Barta's bound for the Heisenberg model on a 10-site fragment of the body-centred cubic lattice

For 10 spins 1/2, H = Σ Sᵢ·Sⱼ over 15 bonds: 1–2, 1–3, 1–4, 2–5, 2–7, 3–6, 3–7, 4–7, 5–8, 5–9, 6–8, 6–10, 7–8, 7–9, 7–10. Bound the lowest energy E with total Sᶻ = 1, and the step from E to the lowest energy with Sᶻ = 2.

Bounds are rounded outwards (lower ones down, upper ones up) unless marked “about”. Errors and the step's range come from the printed bounds.

Rotating the sublattice {1,5,6,7} by π about z (Marshall) makes every exchange element −1/2, so E ≥ min Hψ/ψ for any ψ > 0 on the 210 configurations with 4 spins down. By Lieb–Mattis the ground state has spin (6 − 4)/2 = 1, so E is its energy. If a counts antiparallel bonds, ψ = 1 has Hψ/ψ = 3.75 − a. As a is at most 15 and averages 15×2×4×6/(10×9) = 8, −11.25 ≤ E ≤ −4.250.

Take ψ = tᵃ with t = 1.27. Exchanging an antiparallel bond's spins adds −½t^(the change in a) to the diagonal energy. The worst configuration at each a:
a | configurations | down spins of the worst | Hψ/ψ
15 | 1 | {1,5,6,7} | −3.75 − ½(3t⁻³ + 6t⁻⁴ + 3t⁻⁶ + 3t⁻⁷) ≥ −6.275
12 | 3 | {4,5,6,7} | −2.25 − ½(t³ + 2t⁻² + 4t⁻³ + 4t⁻⁴ + t⁻⁵) ≥ −5.791
11 | 9 | {1,3,5,7} | −1.75 − ½(t⁴ + t⁻¹ + 3t⁻² + 2t⁻³ + 3t⁻⁴ + t⁻⁵) ≥ −5.591
10 | 24 | {3,4,5,7} | −1.25 − ½(t² + t + 2 + 2t⁻¹ + 3t⁻² + t⁻³) ≥ −5.653
9 | 37 | {2,3,7,8} | −0.75 − ½(3t² + 6) ≥ −6.170
8 | 51 | {1,2,5,6} | −0.25 − ½(t⁷ + 2t + 2 + t⁻¹ + 2t⁻²) ≥ −6.199
7 | 48 | {4,5,6,8} | 0.25 − ½(t⁵ + 3t² + 3t) ≥ −5.727
6 | 28 | {4,7,9,10} | 0.75 − ½(6t³) ≥ −5.396
5 | 9 | {1,2,4,5} | 1.25 − ½(t⁵ + 2t⁴ + t² + t) ≥ −4.445
So E ≥ −6.275. Raising t worsens the row a = 8, and lowering it a = 15. Numerically, those values of a hold 10% and 36% of the true state's weight.

For comparison, H is the sum of the stars of 3 and 6 bonds around {1,5,6,7}, with the minima −(3 + 2)/4 and −(6 + 2)/4, so E ≥ −3×1.25 − 2 = −5.75.

The eigenvector certifies −5.50701 ≤ E ≤ −5.50700. Barta's and Rayleigh's bounds, each optimized, with parameters counted after symmetry and errors relative to that upper end:
  tᵃ (1 parameter): −6.247 (13%) and −5.230 (5.0%)
  a factor per bond and site (7 parameters): −5.721 (3.9%) and −5.444 (1.1%)
  + pairs at distance 2 (11 parameters): −5.654 (2.7%) and −5.473 (0.62%)
  + all pairs (11 parameters): −5.654 (2.7%) and −5.473 (0.62%)
Rayleigh's best t is about 1.397, and at its unrounded value Barta's bound is about −8.7.

With 3 spins down, such functions give [−4.409, −4.229]. So by them alone the step lies between −4.409 + 5.473 = 1.064 and −4.229 + 5.654 = 1.425. That sector's eigenvector certifies [−4.24911, −4.24910], and the two eigenvectors narrow the difference to [1.25789, 1.25791].